Bottom of the lowest band, from local energies, in an oblique lattice with plane group p2

A particle in the infinite continuum has H = −∇² + V, where

V = 0.2 C₁ − 0.4 C₂ − 0.2 C₃
C₁ = cos x
C₂ = cos(x − y)
C₃ = cos(x + y)

The coordinates are the phases bᵢ·r of the cell's reciprocal basis, so ∇² = ∂x² + 0.5∂x∂y + 1.25∂y², with energies in units of ħ²b₁²/2m. Reciprocal vectors G = (h, j) have integer entries, and |G|² = h² + 0.5hj + 1.25j². Bound the least energy E₀, which is measured from V's mean.

Bounds are rounded outwards (lower ones down, upper ones up). Percentages come from the printed numbers.

Term by term, V ≥ v = −(0.2×1 + 0.4×1 + 0.2×1) = −0.8. To improve on E₀ ≥ −0.8, write H = (∇ + ∇S)†·(∇ + ∇S) + ε, with S real and periodic. Here ε = V + ∇²S − |∇S|² is the local energy of exp(−S). The first term is nonnegative and annihilates exp(−S), so min ε ≤ E₀ ≤ max ε (Barta).

Build S from C₁, C₂ and C₃. Each symmetrized wave C below has −∇²C = tC, so its coefficient in ∇Cᵢ·∇Cⱼ is that in CᵢCⱼ times (tᵢ + tⱼ − t)/2.

wave | t | size at most
C₁ | 1 | 1
C₂ | 1.75 | 1
C₃ | 2.75 | 1
C₄ = cos y | 1.25 | 1
C₅ = cos 2x | 4 | 1
C₆ = cos(2x − y) | 4.25 | 1
C₇ = cos 2y | 5 | 1
C₈ = cos(2x + y) | 6.25 | 1
C₉ = cos(2x − 2y) | 7 | 1
C₁₀ = cos(2x + 2y) | 11 | 1

C₁² = 1/2 + (1/2) C₅, so |∇C₁|² = 1/2 − (1/2) C₅
C₁C₂ = (1/2) C₄ + (1/2) C₆, so ∇C₁·∇C₂ = (3/8) C₄ − (3/8) C₆
C₁C₃ = (1/2) C₄ + (1/2) C₈, so ∇C₁·∇C₃ = (5/8) C₄ − (5/8) C₈
C₂² = 1/2 + (1/2) C₉, so |∇C₂|² = 7/8 − (7/8) C₉
C₂C₃ = (1/2) C₅ + (1/2) C₇, so ∇C₂·∇C₃ = (1/8) C₅ − (1/8) C₇
C₃² = 1/2 + (1/2) C₁₀, so |∇C₃|² = 11/8 − (11/8) C₁₀

For S = s₁C₁ + s₂C₂ + s₃C₃, ε has mean −0.5 s₁² − 0.875 s₂² − 1.375 s₃², and its terms include C₁ times 0.2 − s₁, C₂ times −0.4 − 1.75 s₂ and C₃ times −0.2 − 2.75 s₃.

The coefficients 0.2, −8/35 and −4/55 would make ∇²S cancel V. Tuned for a term-by-term estimate, S = 0.2 C₁ − 0.23 C₂ − 0.073 C₃ gives
ε = −0.073614875 + 0.0025 C₂ + 0.00075 C₃ + 0.05275 C₄ + 0.0158025 C₅ − 0.0345 C₆ + 0.0041975 C₇ − 0.01825 C₈ + 0.0462875 C₉ + 0.007327375 C₁₀.
The waves add up to at most 0.18237 in size, so E₀ ≥ −0.2560.

Tuned for the true minimum, S = 0.13 C₁ − 0.2 C₂ − 0.077 C₃ gives
ε = −0.051602375 + 0.07 C₁ − 0.05 C₂ + 0.01175 C₃ + 0.0320125 C₄ + 0.0046 C₅ − 0.0195 C₆ + 0.00385 C₇ − 0.0125125 C₈ + 0.035 C₉ + 0.008152375 C₁₀.
At (π, π/2), ε ≈ −0.1640, and subdivision proves −0.1792 ≤ ε ≤ 0.109 everywhere.

Since min ε is concave in S, it can be maximized numerically, and then proved by subdivision. The listed waves join S in order of their terms' sizes in the last ε above. The shortfall is measured from the upper end of −0.073772 ≤ E₀ ≤ −0.073771, which Ritz's method and a Schur complement give in 454 fully symmetric functions (the ground state is positive, so it has that symmetry).

waves in S | rounded coefficients of C₁, C₂, C₃ | E₀ ≥ | relative shortfall | time
C₁, C₂ and C₃ | 0.12, −0.20, −0.077 | −0.1772 | 140% | 55 ms
+ C₄, C₉ | 0.18, −0.21, −0.068 | −0.1159 | 57% | 54 ms
+ C₆, C₈, C₁₀ | 0.20, −0.21, −0.068 | −0.0965 | 31% | 62 ms
+ C₅, C₇ | 0.20, −0.22, −0.070 | −0.0899 | 22% | 92 ms
+ 10 more from the previous row's ε | 0.21, −0.22, −0.070 | −0.0757 | 2.6% | 0.2 s
+ 20 more from the previous row's ε | 0.21, −0.22, −0.071 | −0.07389 | 0.16% | 0.6 s

Add one wave to C₁, C₂ and C₃ and optimize again, for six of the seven others. C₄ with a rounded coefficient of 0.053 gives E₀ ≥ −0.1348 (removing 41% of the shortfall), C₅ with 0.013 gives −0.1550 (21%), C₆ with −0.017 gives −0.1451 (31%), C₈ with −0.0053 gives −0.1600 (17%), C₉ with 0.0075 gives −0.1428 (33%) and C₁₀ with 0.0017 gives −0.1632 (14%).

Second-order perturbation theory gives −0.2²×(1/2)/1 − 0.4²×(1/2)/1.75 − 0.2²×(1/2)/2.75 ≈ −0.07299, which is provably too high, by about 1.1% of |E₀|.